Gap of a frustration-free condensate with 4 modes

N bosons with annihilators a, b, c, d have the Hamiltonian H/N, where H = B₁†B₁ + B₂†B₂ + B₃†B₃ + B₄†B₄ + B₅†B₅ + B₆†B₆ + B₇†B₇ and
B₁ = a² − bc
B₂ = ab − ac
B₃ = 2ab − bd
B₄ = 2ab − cd
B₅ = 2ac − cd
B₆ = 2ad − d²
B₇ = 2b² − bd
Bound the least nonzero level Δ as N → ∞.

All bounds are rounded outwards (lower ones down, upper ones up). The percentage width comes from the printed bounds.

H is a sum of positive terms hᵢⱼ, one for each pair of particles. On monomials in the creation operators it acts by differentiation, and is an integer matrix. Two particles: H = [[2,−1], [−2,1]] on a²,bc; H = [[9,−1,0,−2,−2], [−1,5,0,0,−2], [0,0,8,−2,0], [−2,0,−4,2,0], [−2,−2,0,0,2]] on ab,ac,b²,bd,cd; H = [[4,−4], [−2,2]] on ad,d²; and H = 0 on any other pair. So a pair term has norm at most 10.346.

Upper bounds. A condensate φ on which every B vanishes has zero energy. Move one boson to an eigenvector of the weighted sum of ∇B∇Bᵀ/|φ|². That state is an eigenstate of H/N up to an error of order 1/√N, so each nonzero eigenvalue x is at least Δ. For example, by amplitudes a:b:c:d,
0:0:1:0 has [[5,0,0,−2], [0,1,0,0], [0,0,0,0], [−2,0,0,2]], x(x − 1)²(x − 6) = 0, so Δ ≤ 1.
1:1:1:2 has [[32,2,−6,−14], [2,10,−4,−4], [−6,−4,6,2], [−14,−4,2,8]]/7, x(49x³ − 392x² + 684x − 280) = 0, so Δ ≤ 0.6006.

Lower bounds. H² sums products of pair terms that coincide (≥ 0), share one particle (T) or are disjoint (R ≥ 0). If T + tR ≥ κH for n particles and some fixed t, averaging over the n-subsets of N particles gives T + tR(n − 3)/(N − 3) ≥ κH(N − 2)/(n − 2). For large N the left side is at most H², so Δ ≥ κ/(n − 2).

Lower bounds on Δ as n grows. Knabe's version uses only the n-particle gap ε and the pair term's norm, and the other columns are κ/(n − 2):
n | largest matrix | gap ε of H ≥ | Knabe (ε − 10.346)/(n − 2) | t = 0 | t = 1 | t = 100 | seconds
3 | 19 | 0.1444 | none | fails (≈ −4.4) | fails (≈ −4.4) | fails (≈ −4.4) | 0.02
4 | 34 | 0.3734 | none | fails (≈ −2.7) | fails (≈ −2.3) | fails (≈ −0.60) | 0.03
5 | 55 | 0.6583 | none | fails (≈ −2.0) | fails (≈ −1.4) | 0.452 | 0.03
7 | 119 | 1.397 | none | fails (≈ −1.3) | fails (≈ −0.63) | 0.564 | 0.07
10 | 285 | 2.947 | none | fails (≈ −0.80) | fails (≈ −0.12) | 0.583 | 0.3

So 0.583 ≤ Δ ≤ 0.6006, a width of 2.9% of the upper bound. A worst state (uncertified) at n = 10, t = 100 has mean composition 13:13:20:54%, against 14.3:14.3:14.3:57.1% for the best condensate above.